Bounds from closed walks for the mass-imbalanced Hubbard model on the stacked honeycomb lattice at n = 1

Spin-½ electrons move on an infinite three-dimensional lattice with sites A and B in each cell. Each cell's bonds, with the far end's cell offset in brackets, are of two types:
  α: A–B, B–A(1,0,0), B–A(0,1,0)
  β (between layers): A–A(0,0,1), B–B(0,0,1)
Each site has five bonds.

  H = Σ_bonds [−t↑ T↑_ij − t↓ T↓_ij] + Σ_sites U d_i,

with T↑_ij = c†_i↑ c_j↑ + h.c., T↓_ij = c†_i↓ c_j↓ + h.c., n_i = n_i↑ + n_i↓ and d_i = n_i↑ n_i↓. Here t↑ = 1, t↓ = 0.2 and U = 16. There is n = 1 electron per site, with any magnetization, and e is the ground-state energy per site. What do closed walks prove about e and ⟨d⟩?

Bounds are rounded outwards (lower ones down, upper ones up). Gaps come from the printed bounds, as does the percentage after “at least”, which is rounded down.

The Langer–Mattis bound. The lattice is bipartite, so averaging over particle–hole conjugation makes every ⟨n_iσ⟩ = ½. Then b_iσ = (2n_i,−σ − 1)c_iσ has {b, b†} = 1 and ⟨{c, b†}⟩ = 0, so c and b obey Pauli's principle as two orbitals would. Since d = (c†b + b†c)/4 + n_σ/2, H is quadratic in them apart from U/4 per site, and a level ε of the spin-up hopping matrix gives the block [[ε, 10/3], [10/3, 0]] for spin up and 0.2 times that for spin down, with U shared in the ratio of the hoppings. Filling the negative levels gives
  e ≥ 4 − avg √(0.36ε² + 16),
where avg is the mean over that matrix's spectrum. Freezing the down spins on either sublattice, with equal probability, puts the up spins in a staggered potential ±8, so
  e ≤ 4 − avg √(0.25ε² + 16).

At wave vector k the levels solve ε² + (4 cos k₃)ε − 1 − 2 cos k₁ − 2 cos k₂ − 2 cos(k₁ − k₂) + 2 cos 2k₃ = 0. Let w count the walks of j steps to each site. Then Σw², averaged over the start, is M_2j = avg ε^2j.
  From A (and likewise B), by j:
    1: 1 on B(−1,0,0), B(0,−1,0), A(0,0,−1), B, A(0,0,1). Σw² = 5.
    2: 5 on A; 2 on B(−1,0,−1), B(−1,0,1), B(0,−1,−1), B(0,−1,1), B(0,0,−1), B(0,0,1); 1 on A(−1,0,0), A(−1,1,0), A(0,−1,0), A(0,0,−2), A(0,0,2), A(0,1,0), A(1,−1,0), A(1,0,0). Σw² = 57.
    3: 12 on A(0,0,−1), A(0,0,1); 11 on 3 sites; 3 on 18 sites; 2 on 3 sites; 1 on 8 sites. Σw² = 833.
    4: 57 on A; 32 on 6 sites; 22 on A(0,0,−2), A(0,0,2); 20 on 6 sites; 8 on 6 sites; 6 on 12 sites; 4 on 18 sites; 2 on 6 sites; 1 on 8 sites. Σw² = 13897.
    5: 175 on A(0,0,−1), A(0,0,1); 161 on 3 sites; 70 on 18 sites; 58 on 3 sites; 35 on A(0,0,−3), A(0,0,3); 31 on 6 sites; 20 on 6 sites; 10 on 36 sites; 5 on 18 sites; 3 on 6 sites; 2 on 3 sites; 1 on 8 sites. Σw² = 252045.
    6: 833 on A; 546 on 6 sites; 420 on A(0,0,−2), A(0,0,2); 390 on 6 sites; 228 on 6 sites; 180 on 12 sites; 130 on 6 sites; 126 on 12 sites; 84 on 6 sites; 51 on A(0,0,−4), A(0,0,4); 45 on 6 sites; 40 on 6 sites; 30 on 12 sites; 20 on 12 sites; 18 on 12 sites; 15 on 24 sites; 12 on 6 sites; 6 on 18 sites; 3 on 12 sites; 1 on 8 sites. Σw² = 4836405.
So M_2 = 5, M_4 = 57, M_6 = 833, M_8 = 13897, M_10 = 252045 and M_12 = 4836405.

In x = ε², the square root has negative even derivatives and positive odd ones. So Gauss's quadrature overestimates its mean, and Radau's, with an extra node at x = 0, underestimates it.
  One Gauss node, at M_2: e ≥ 4 − √(0.36 × 5 + 16) ≥ −0.2191.
  One Radau node, at M_4/M_2 = 11.4 with weight M_2²/M_4 = 25/57: 4 − (32/57) × 4 − (25/57)√(0.25 × 11.4 + 16) gives e ≤ −0.1498.
More nodes are zeros of the orthogonal polynomials P_(j+1) = εP_j − a_j P_(j−1), with a_j = 5, 6.4, 5.725, 12635/1832, ≈5.9770, ≈6.0530. Numbers marked ≈ are rounded from exact fractions, which the later steps use. An equation with ≈ has rounded coefficients, and the nodes solve the exact one. Each sum is of weight × square root, and its bound is certified from unrounded values.
  Gauss, to M_6: 8x² − 137x + 229 = 0 at 1.87734 and 15.24766; 0.76645 × 4.08361 + 0.23355 × 4.63564 ≈ 4.21254, so e ≥ −0.2126.
  Radau, to M_8: 229x² − 5501x + 24560 = 0 at 5.92707 and 18.09477; 0.41156 × 4.00000 + 0.46415 × 4.18112 + 0.12429 × 4.53031 ≈ 4.14998, so e ≤ −0.1499.
  Gauss, to M_10: 2527x³ − 75807x² + 529671x − 432347 = 0 at 0.93833, 9.16447 and 19.89602; 0.60298 × 4.04200 + 0.32287 × 4.39309 + 0.07415 × 4.81275 ≈ 4.21251, so e ≥ −0.2126.
  Radau, to M_12: x³ − 36.052x² + 355.01x − 820.27 ≈ 0 at 3.33633, 11.69761 and 21.01784; 0.32572 × 4.00000 + 0.40043 × 4.10294 + 0.22442 × 4.35022 + 0.04943 × 4.61026 ≈ 4.14998, so e ≤ −0.1499.
Walks of 16, 24 or 32 steps give −0.2126 ≤ e ≤ −0.1499, in <0.1 s. By Radau's rule the lower formula is at most −0.2125.

Anderson's bound instead spreads one cell of H − μN over equivalent terms of an operator h on the sites B000 A001 B001 B002 A011 A101, numbered from 1, and takes its lowest level over all particle numbers. Sites are named by position, so B100 is site B of cell (1,0,0). The best weights, at μ = 7.6, round to
  h = −0.6(T↓_23 + T↓_35 + T↓_36)/3 − 0.4(T↓_13 + T↓_34)/2 − 3(T↑_23 + T↑_35 + T↑_36)/3 − 2(T↑_13 + T↑_34)/2 + 1.03(d_1 + d_4)/2 + 1.54(d_2 + d_5 + d_6)/3 + 29.43 d_3 − 0.25(n_1 + n_4)/2 − 0.37(n_2 + n_5 + n_6)/3 − 14.58 n_3.
With 0, 1, 2, … electrons the lowest levels are about 0.00, −14.92, −15.18, −15.29, −15.40, −15.50, −15.584, −15.23, −14.86, −14.49, −14.11, −13.59, 1.60. The proved minimum gives e ≥ [−15.5845 + 7.6 × 2]/2 ≥ −0.1923.
Below, U varies, and the best bounds' gap is relative to |upper bound|.
U | Langer–Mattis | cluster | upper bound | gap
4 | −0.5774 | −0.6734 | −0.4364 | 32%
8 | −0.3759 | −0.3959 | −0.2727 | 38%
16 | −0.2126 | −0.1923 | −0.1499 | 28%
32 | −0.1108 | −0.0909 | −0.0772 | 18%
64 | −0.0561 | −0.0438 | −0.0389 | 13%
The cluster is better at U = 16, 32 and 64. At large U the two formulas tend to −3.6/|U| and −2.5/|U|.

At U = 16, a Hartree–Fock state in a doubled cell (local spins up to 0.49, hardly any net spin) improves the upper bound to −0.1560, so at least 9% of the gap between the two 32-step bounds lies on the upper side. Thus −0.1923 ≤ e ≤ −0.1560. The lower bound comes from the cluster, as worked above. Since e is concave in U with slope ⟨d⟩, the chord to U = 32 gives ⟨d⟩ ≥ (−0.0909 + 0.1560)/16 ≥ 0.004, and that to U = 8 gives ⟨d⟩ ≤ (−0.1560 + 0.3759)/8 ≤ 0.028. Uncertified, the lower formula's slope is 0.012, and the best trial state has 0.009.